The magnetization curve of the spin-(3/2, ½) XXZ sawtooth chain with single-ion anisotropy

Each cell n ∈ ℤ has spins aₙ and bₙ of lengths 3/2 and ½ (ħ = 1), and

H = H₀ − h Sᶻ_total, with H₀ = Σₙ [aˣₙbˣₙ + aʸₙbʸₙ + bˣₙaˣₙ₊₁ + bʸₙaʸₙ₊₁ + 0.25 (aᶻₙbᶻₙ + bᶻₙaᶻₙ₊₁ + aᶻₙaᶻₙ₊₁) + aˣₙaˣₙ₊₁ + aʸₙaʸₙ₊₁ + 2 (aᶻₙ)²].

Bound M, the ground state's Sᶻ per cell, for h ≥ 0.

Bounds on energies, M and h are rounded outwards (lower ones down, upper ones up). Widths come from the printed bounds.

Let e(h) be the ground-state energy per cell. At h = 4.5, the translates of

K = aˣ₁bˣ₁ + aʸ₁bʸ₁ + bˣ₁aˣ₂ + bʸ₁aʸ₂ + 0.25 aᶻ₁bᶻ₁ + 0.25 bᶻ₁aᶻ₂ + aˣ₁aˣ₂ + aʸ₁aʸ₂ + 0.25 aᶻ₁aᶻ₂ + (aᶻ₁)² + (aᶻ₂)² − 2.25 aᶻ₁ − 2.25 aᶻ₂ − 4.5 bᶻ₁

add up to H. The lowest sectors of K begin at −4.257 for total Sᶻ = ½ (7 states), −5.5651 for 3/2 (5), −5.3125 for 5/2 (3) and −3.5625 for 7/2 (1). So e(4.5) ≥ −5.566.

Below, L ≤ e comes in the same way from clusters of up to eight spins, with optimized weights. These are separate certificates, which are not printed, and L(4.5) = −5.281 improves on the bound from K. A matrix-product state with ⟨H₀⟩ ≤ ε and magnetization m (both rounded safely) gives e ≤ U = ε − hm, rounded up. Reversing all spins shows that M ≥ 0 for h > 0. A ground state at h is a trial state at h′, so (h′ − h)M ≤ U(h) − L(h′), and the best h′ on each side gives the last column. A cluster certificate proves M = 2 for h > 8.001.

h | ε | m | U | L | proved M
0 | −1.5224 | 0.0231 | −1.5224 | −1.63801 | within ±0.62
0.75 | −1.4673 | 0.5538 | −1.8826 | −1.988 | 0.32 to 0.76
1.5 | −1.3138 | 0.6904 | −2.3494 | −2.452 | 0.48 to 0.89
2.25 | −1.0607 | 0.8254 | −2.9178 | −3.013 | 0.62 to 1.02
3 | −0.7074 | 0.96 | −3.5874 | −3.686 | 0.76 to 1.13
3.75 | −0.3609 | 1.062 | −4.3434 | −4.436 | 0.88 to 1.26
4.5 | 0.2018 | 1.1984 | −5.191 | −5.281 | 1.00 to 1.38
5.25 | 0.8753 | 1.3365 | −6.1413 | −6.22 | 1.14 to 1.52
6 | 1.6623 | 1.4764 | −7.1961 | −7.279 | 1.30 to 1.62
6.75 | 2.5832 | 1.6208 | −8.3572 | −8.409 | 1.43 to 1.78
7.5 | 3.7465 | 1.7838 | −9.632 | −9.688 | 1.63 to 1.91
8.25 | 5.4375 | 2 | −11.0625 | −11.0625 | 2

The trial magnetization rises at every step of this grid until it saturates.

At h = 3.75, the rows 2.25 and 4.5 give (−3.013 + 4.3434)/1.5 ≤ M ≤ (−4.3434 + 5.281)/0.75. That interval depends on the cluster (a run of sites in the order a₁, b₁, a₂, …) as follows.

best of up to three clusters of each length, by the sum of both L | L(2.25) | L(4.5) | M(3.75) | width, as a part of saturation | time
a₁b₁a₂ | −3.321 | −5.566 | 0.68 to 1.64 | 48% | 0.03 s
a₁…b₂ | −3.318 | −5.565 | 0.68 to 1.63 | 48% | 0.07 s
a₁…a₃ | −3.068 | −5.322 | 0.85 to 1.31 | 23% | 0.2 s
a₁…b₃ | −3.068 | −5.322 | 0.85 to 1.31 | 23% | 0.5 s
a₁…a₄ | −3.013 | −5.281 | 0.88 to 1.26 | 19% | 2 s

The rounded table can't prove an exactly flat plateau, but it limits how wide one can be. A state of magnetization M has ⟨H₀⟩ ≥ L + hM for every row of the first table. To be a ground state it must lie at or below every trial energy, which is possible only between the fields listed here for chosen values of M.

M | ⟨H₀⟩ ≥ | lowest h | highest h
0 | −1.63801 | 0 | (−1.4673 + 1.63801)/0.5538 ≤ 0.31
1 | −0.686 | (−0.686 + 1.0607)/(1 − 0.8254) ≥ 2.14 | (0.2018 + 0.686)/(1.1984 − 1) ≤ 4.48